Quantum Max Cut on a graph with 7 vertices and 11 edges

On 7 qubits, hᵢⱼ = (1 − SWAPᵢⱼ)/2 projects on a singlet. Bound the top eigenvalue λ of Σ hᵢⱼ over the 11 edges 1–2, 1–6, 2–3, 2–7, 3–4, 3–5, 3–7, 4–5, 5–6, 5–7, 6–7.

Bounds are rounded outwards (lower ones down, upper ones up). Percentages come from the printed bounds, and the share of λ that the matching achieves is rounded down.

Any state's score bounds λ from below. A maximum cut, {1,4,5,7} | {2,3,6}, misses 2–3, 4–5, 5–7, and scores 8/2 as a product state. Singlets on the matching 2–3, 4–5, 6–7 leave 1/4 on the other edges, and score 3 + 8/4 = 5.

From above, a star of d edges has Σh ≤ (d+1)/2, so the positive parts of 2⟨h⟩ − 1 form a fractional matching. Its dual, yᵢ + yⱼ ≥ 1 with y = 1/2 on every vertex, gives λ ≤ (11 + 3.5)/2 = 7.25.

Squares of Hermitian operators are nonnegative, and expand by h² = h and {hᵢⱼ, hᵢₖ} = (hᵢⱼ + hᵢₖ − hⱼₖ)/2. Images are under (2 6)(3 5).
  (3 − 2(h₁₂ + h₁₆))² = 9 − 6(h₁₂ + h₁₆) − 2h₂₆, weight 1
  (3 − 2(h₂₃ + h₂₇ + h₃₇))² = 9 − 6(h₂₃ + h₂₇ + h₃₇), weight 1, 2 images
  (3 − 2(h₃₄ + h₃₅ + h₄₅))² = 9 − 6(h₃₄ + h₃₅ + h₄₅), weight 1
The weighted sum is ≥ 0, with constant 9 + 2×9 + 9 = 36. Dropping non-edges, each coefficient of −h should reach 6:
  1–2, 1–6: 6
  2–3, 5–6: 6
  2–7, 6–7: 6
  3–4, 4–5: 6
  3–5: 6
  3–7, 5–7: 6
So λ ≤ 36/6 = 6.

Diagonalization certifies 5.65068 ≤ λ ≤ 5.65069. Measured from the lower end, the stars are 28% off and these squares 6.2%. At level k of a hierarchy, a semidefinite program finds the best sum of squares of degree-k polynomials in Paulis or swaps:
  Pauli level 1 (13 moments): λ ≤ 7.3715, 30% off
  swap level 1 (70 moments): λ ≤ 5.8533, 3.6% off
  Pauli level 2 (70 moments): λ ≤ 5.7937, 2.5% off
  swap level 2 (127 moments, 0.6 s): λ ≤ 5.65069, <0.001% off

Uncertified ⟨h⟩ at swap level 1 (in brackets, the top eigenstate), for one edge of each symmetry class: 0.71 (0.74) on 1–2, 0.44 (0.23) on 2–3, 0.52 (0.56) on 2–7, 0.70 (0.74) on 3–4, 0.09 (0.01) on 3–5, 0.51 (0.56) on 3–7. The relaxation puts 7.675 on the 21 pairs within {1…7}, where a total spin ≥ 1/2 allows (7 − 1)(7 + 3)/8 = 7.5. That constraint alone gives 5.8038, closing 24% of the gap.

Total spin 7/2 scores 0. For each lower total spin S, the top eigenvalue, and its bound from swap level 1 with ⟨hS²⟩ = S(S+1)⟨h⟩ imposed:
  S = 5/2, irrep [6,1], dimension 7 − 1 = 6: x/2 ≈ 2.707, where x² − 8x + 14 = 0; bound 2.760
  S = 3/2, irrep [5,2], dimension 21 − 7 = 14: 4.663; bound 4.728
  S = 1/2, irrep [4,3], dimension 35 − 21 = 14: x/2 ≈ 5.651, where x⁴ − 32x³ + 372x² − 1856x + 3340 = 0; bound 5.770
Only S = 1/2 has a bound reaching λ.

By the printed squares alone, the matching achieves 5/6 ≥ 83.3% of λ.